Which excitation classes a density-matrix bound needs: trimethylamine (C₃H₉N), (6e, 6o)

The model geometry is C3v, with these bond lengths in Å: each C–N 1.45; C1–H1, C1–H3, C2–H5, C2–H6, C3–H7, C3–H8 1.09; C1–H2, C2–H4, C3–H9 1.10. Angles: C2–N–C1 111°, H2–C1–N 113°, H1–C1–N 109°. Dihedrals: H1–C1–N–C2 58°, C2–N–C1–H2 about −62°, H3–C1–N–C2 about 178°. H is the Coulomb Hamiltonian of 6 electrons in the 6 natural orbitals of a ¹A′ CASSCF/cc-pVDZ solution, with 14 inner orbitals (9 a′, 5 a″) kept full. This finite model is defined by its integrals in double precision, and its lower bounds say nothing about the continuum.

Orbitals (Cs labels; main atomic weights):
1 (a′): σ(C–N); N 2p 45%, C 2p 31%
2 (a′): σ(C1–N); N 2p 53%, C1 2p 25%
3 (a″): σ(C2–N, C3–N); N 2p 53%, C2/C3 2p 37%
4 (a′): σ*(C–N); C 2p 37%, N 2s 28%, non-valence 10%
5 (a′): σ*(C1–N); N 2p 40%, C1 2p 24%, C2/C3 2p 13%
6 (a″): σ*(C2–N, C3–N); N 2p 40%, C2/C3 2p 37%

The determinant Φ with occupations |222000⟩ lies at −173.2811 hartree. E is H's lowest singlet eigenvalue, in millihartree (mEh) from there, and −E will be called the correlation energy. If operators are sorted by whether each index is filled or empty in Φ, which classes tighten the lower bound?

Energy bounds are rounded outwards (lower ones down, upper ones up). The gaps and percentages that follow come from the printed numbers.

⟨H⟩ is linear in the one- and two-electron density matrices (the moments), so its minimum under conditions that every state obeys is a lower bound, here certified in interval arithmetic. The minimizing moments are called the optimum. With annihilators a, occupations n = a†a and their total N, ⟨B†B⟩ ≥ 0 for any linear combination B of monomials aa (D), a†a† (Q) or a†a (G). For aaa (T1) or a†aa (T2), the three-electron terms cancel in ⟨B†B + BB†⟩ ≥ 0. The moments are spin-invariant, and obey the sum rules ⟨X(N − 6)⟩ = ⟨XS_z⟩ = 0 for X = 1 or a†a.

Full CI (95 ¹A′ functions) gives a state Ψ with the leading weights |222000⟩ 0.970, |112110⟩ 0.0054, |121101⟩ 0.0054, |211011⟩ 0.0040, |202020⟩ 0.0040, |220002⟩ 0.0040 and occupations 1.980, 1.980, 1.980, 0.022, 0.019, 0.019. Ψ proves E ≤ −71.9089 and is numerically exact, so a lower bound's gap to that is its own slack. DQG gives E ≥ −75.61 in 0.08 s, a gap of 3.7011 mEh, or 5.1% of the correlation energy.

Write o for an annihilator on the filled orbitals 1, 2 and 3, and v for one on the empty 4, 5 and 6. The column Φ has ⟨B†B⟩, or ⟨B†B + BB†⟩, in Φ for a monomial B on distinct spin orbitals. Moments are uncertified. Barring one class of monomials from the B of DQG gives:
class | monomials | Φ | E ≥ without it | factor on the gap
oo (D) | C(6,2) = 15 | 1 | −77.95 | ×1.63
ov (D) | 6×6 = 36 | 0 | −75.64 | ×1.01
vv (D) | C(6,2) = 15 | 0 | −77.95 | ×1.63
o†o† (Q) | C(6,2) = 15 | 0 | −77.71 | ×1.57
o†v† (Q) | 6×6 = 36 | 0 | −75.63 | ×1.01
v†v† (Q) | C(6,2) = 15 | 1 | −77.71 | ×1.57
o†o (G) | 6×6 = 36 | 0 | −81.06 | ×2.47
o†v (G) | 6×6 = 36 | 0 | −345 | ×73.8
v†o (G) | 6×6 = 36 | 1 | −345 | ×73.8
v†v (G) | 6×6 = 36 | 0 | −81.78 | ×2.67

Without vv, the optimum violates D, for example on orbitals 1 [σ(C–N)] and 4 [σ*(C–N)]. Take B₁ = a₁↓a₁↑ and B₂ = a₄↓a₄↑.
rounded mean of | Ψ | optimum
B₁†B₁ = n₁↑n₁↓ | 0.984 | 0.986
B₂†B₂ = n₄↑n₄↓ | 0.005 | 0.003
B₁†B₂ = a†₁↑a†₁↓a₄↓a₄↑ | −0.062 | −0.080
In the last column the cross term's size exceeds the Cauchy–Schwarz limit √(0.986×0.003) = 0.054. For B = B₁ + 9B₂, ⟨B†B⟩ = 0.986 + 81×0.003 − 18×0.080 = −0.211, against 0.273 in Ψ.

Without o†o†, the optimum violates Q, for example on orbitals 1 [σ(C–N)] and 4 [σ*(C–N)]. Take B₁ = a†₄↑a†₄↓ and B₂ = a†₁↑a†₁↓.
rounded mean of | Ψ | optimum
B₁†B₁ = (1−n₄↑)(1−n₄↓) = 1 − n₄↑ − n₄↓ + n₄↑n₄↓ | 0.9830 | 0.9860
B₂†B₂ = (1−n₁↑)(1−n₁↓) = 1 − n₁↑ − n₁↓ + n₁↑n₁↓ | 0.0045 | 0.0025
B₁†B₂ = a₄↓a₄↑a†₁↑a†₁↓ = a†₁↑a†₁↓a₄↓a₄↑ | −0.0625 | −0.0751
In the last column the cross term's size exceeds the Cauchy–Schwarz limit √(0.9860×0.0025) = 0.0496. For B = B₁ + 9B₂, ⟨B†B⟩ = 0.9860 + 81×0.0025 − 18×0.0751 = −0.1633, against 0.2225 in Ψ.

Without o†v, the optimum violates G, for example on orbitals 1 [σ(C–N)], 2 [σ(C1–N)], 4 [σ*(C–N)] and 5 [σ*(C1–N)]. Take B₁ = a†₄↓a₁↓, B₂ = a†₅↑a₂↑ and B₃ = a†₁↑a₄↑.
rounded mean of | Ψ | optimum
B₁†B₁ = n₁↓(1−n₄↓) = n₁↓ − n₁↓n₄↓ | 0.987 | 0.948
B₂†B₂ = n₂↑(1−n₅↑) = n₂↑ − n₂↑n₅↑ | 0.989 | 0.948
B₃†B₃ = (1−n₁↑)n₄↑ = n₄↑ − n₁↑n₄↑ | 0.008 | 0.052
B₁†B₂ = a†₁↓a₄↓a†₅↑a₂↑ = −a†₁↓a†₅↑a₄↓a₂↑ | 0.004 | 0.000
B₁†B₃ = a†₁↓a₄↓a†₁↑a₄↑ = a†₁↑a†₁↓a₄↓a₄↑ | −0.062 | −0.221
B₂†B₃ = a†₂↑a₅↑a†₁↑a₄↑ = a†₁↑a†₂↑a₅↑a₄↑ | −0.020 | −0.221
For B = B₁ + B₂ + 4B₃, the last column gives ⟨B†B⟩ = 0.948 + 0.948 + 16×0.052 + 2×0.000 − 8×0.221 − 8×0.221 = −0.808, against 1.456 in Ψ.

Now add one three-index class to DQG. An eigenvalue is the least value of a condition's mean square over B with coefficients of norm 1, here at the DQG optimum (– if above −10⁻⁵).
class | monomials | Φ | eigenvalue | E ≥ | gap closed
ooo (T1) | C(6,3) = 20 | 1 | – | −75.61 | 0%
oov (T1) | C(6,2)×6 = 90 | 0 | −0.0025 | −73.408 | 59%
ovv (T1) | 6×C(6,2) = 90 | 0 | −0.0023 | −73.518 | 57%
vvv (T1) | C(6,3) = 20 | 1 | – | −75.61 | 0%
o†oo (T2) | 6×C(6,2) = 90 | 0 | – | −75.61 | 0%
o†ov (T2) | 6×6×6 = 216 | 0 | −0.0014 | −73.389 | 60%
o†vv (T2) | 6×C(6,2) = 90 | 1 | – | −75.61 | 0%
v†oo (T2) | 6×C(6,2) = 90 | 1 | – | −75.61 | 0%
v†ov (T2) | 6×6×6 = 216 | 0 | −0.0019 | −73.492 | 57%
v†vv (T2) | 6×C(6,2) = 90 | 0 | – | −75.61 | 0%

Within o†ov, the DQG optimum violates T2, for example on orbitals 1 [σ(C–N)], 2 [σ(C1–N)], 3 [σ(C2–N, C3–N)] and 6 [σ*(C2–N, C3–N)]. Take B₁ = a†₁↓a₆↑a₃↑ and B₂ = a†₂↓a₆↑a₃↑ (braces are anticommutators).
rounded mean of | Ψ | DQG
{B₁†, B₁} = (1−n₁↓)n₃↑n₆↑ + n₁↓(1−n₃↑)(1−n₆↑) = n₁↓ − n₁↓n₃↑ − n₁↓n₆↑ + n₃↑n₆↑ | 0.00149 | 0.00061
{B₂†, B₂} = (1−n₂↓)n₃↑n₆↑ + n₂↓(1−n₃↑)(1−n₆↑) | 0.00158 | 0.00018
{B₁†, B₂} = −[n₃↑n₆↑ − (1−n₃↑)(1−n₆↑)]a†₂↓a₁↓ = (1 − n₃↑ − n₆↑)a†₂↓a₁↓ | −0.00019 | −0.00077
In the last column the cross term's size exceeds the Cauchy–Schwarz limit √(0.00061×0.00018) = 0.00033. For B = B₁ + B₂, ⟨B†B + BB†⟩ = 0.00061 + 0.00018 − 2×0.00077 = −0.00075, against 0.00269 in Ψ. Alone, this 2×2 block gives E ≥ −75.59, closing 0.5% of the gap.

Two classes in the same B also bring their cross terms. The best six of the 21 pairs within T1 or T2:
pair | their separate shares | E ≥ | gap closed
o†oo with v†ov | 0% and 57% | −73.041 | 69%
o†ov with v†vv | 60% and 0% | −73.047 | 69%
ovv with ooo | 57% and 0% | −73.067 | 69%
o†vv with v†ov | 0% and 57% | −73.108 | 68%
oov with vvv | 59% and 0% | −73.116 | 67%
o†ov with v†oo | 60% and 0% | −73.118 | 67%

Across o†oo and v†ov, the DQG optimum violates T2, for example on orbitals 1 [σ(C–N)], 2 [σ(C1–N)], 4 [σ*(C–N)] and 5 [σ*(C1–N)]. Take B₁ = a†₁↓a₂↑a₁↑ and B₂ = a†₅↓a₄↑a₁↑.
rounded mean of | Ψ | DQG
{B₁†, B₁} = n₁↑(1−n₁↓)n₂↑ + (1−n₁↑)n₁↓(1−n₂↑) = n₁↓ − n₁↑n₁↓ + n₁↑n₂↑ − n₁↓n₂↑ | 0.0036 | 0.0031
{B₂†, B₂} = n₁↑n₄↑(1−n₅↓) + (1−n₁↑)(1−n₄↑)n₅↓ | 0.0021 | −0.0001
{B₁†, B₂} = [n₁↑ + (1−n₁↑)]a†₂↑a†₅↓a₄↑a₁↓ = a†₂↑a†₅↓a₄↑a₁↓ | 0.0007 | 0.0014
The last column's −0.0001 for B₂ is already impossible, and the cross term makes it worse. For B = B₁ − 2B₂, ⟨B†B + BB†⟩ = 0.0031 − 4×0.0001 − 4×0.0014 = −0.0029, against 0.0092 in Ψ. Alone, this 2×2 block gives E ≥ −75.58, closing 0.8% of the gap.

Across o†ov and v†vv, the DQG optimum violates T2, for example on orbitals 1 [σ(C–N)], 2 [σ(C1–N)], 3 [σ(C2–N, C3–N)], 4 [σ*(C–N)], 5 [σ*(C1–N)] and 6 [σ*(C2–N, C3–N)]. Take B₁ = a†₅↓a₄↓a₄↑, B₂ = a†₂↓a₄↑a₁↓ and B₃ = a†₂↓a₆↑a₃↓, with {B₁†, B₃} = 0.
rounded mean of | Ψ | DQG
{B₁†, B₁} = n₄↑n₄↓(1−n₅↓) + (1−n₄↑)(1−n₄↓)n₅↓ = n₅↓ + n₄↑n₄↓ − n₄↑n₅↓ − n₄↓n₅↓ | 0.0115 | 0.0104
{B₂†, B₂} = n₁↓(1−n₂↓)n₄↑ + (1−n₁↓)n₂↓(1−n₄↑) | 0.0072 | 0.0056
{B₃†, B₃} = (1−n₂↓)n₃↓n₆↑ + n₂↓(1−n₃↓)(1−n₆↑) | 0.0062 | 0.0045
{B₁†, B₂} = −[n₄↑ + (1−n₄↑)]a†₂↓a†₄↓a₅↓a₁↓ = −a†₂↓a†₄↓a₅↓a₁↓ | 0.0074 | 0.0077
{B₂†, B₃} = [(1−n₂↓) + n₂↓]a†₁↓a†₄↑a₆↑a₃↓ = a†₁↓a†₄↑a₆↑a₃↓ | 0.0017 | 0.0022
For B = 2B₁ − 3B₂ + B₃, the last column gives ⟨B†B + BB†⟩ = 4×0.0104 + 9×0.0056 + 0.0045 − 12×0.0077 − 6×0.0022 = −0.0091, against 0.0180 in Ψ. Alone, this 3×3 block gives E ≥ −75.55, closing 1.6% of the gap.

From the best pair, classes are added according to the eigenvalue that they expose at the last optimum.
added | eigenvalue | spin-adapted operators | E ≥ | gap over −E | DQG gap closed | seconds
o†oo, v†ov | −0.0034 | 117 | −73.041 | 1.6% | 69% | 0.2
o†vv | −0.00035 | 153 | −72.682 | 1.1% | 79% | 0.2
o†ov | −0.00033 | 234 | −72.378 | 0.65% | 87% | 0.4
v†oo | −0.00013 | 270 | −72.153 | 0.34% | 93% | 0.6
v†vv | −0.00008 | 306 | −72.0601 | 0.21% | 96% | 0.6
ooo, oov, ovv, vvv | not calculated | 396 | −72.0600 | 0.21% | 96% | 0.8

With 30% of the operators, o†oo and v†ov bring 72% of what all of T1 and T2 bring.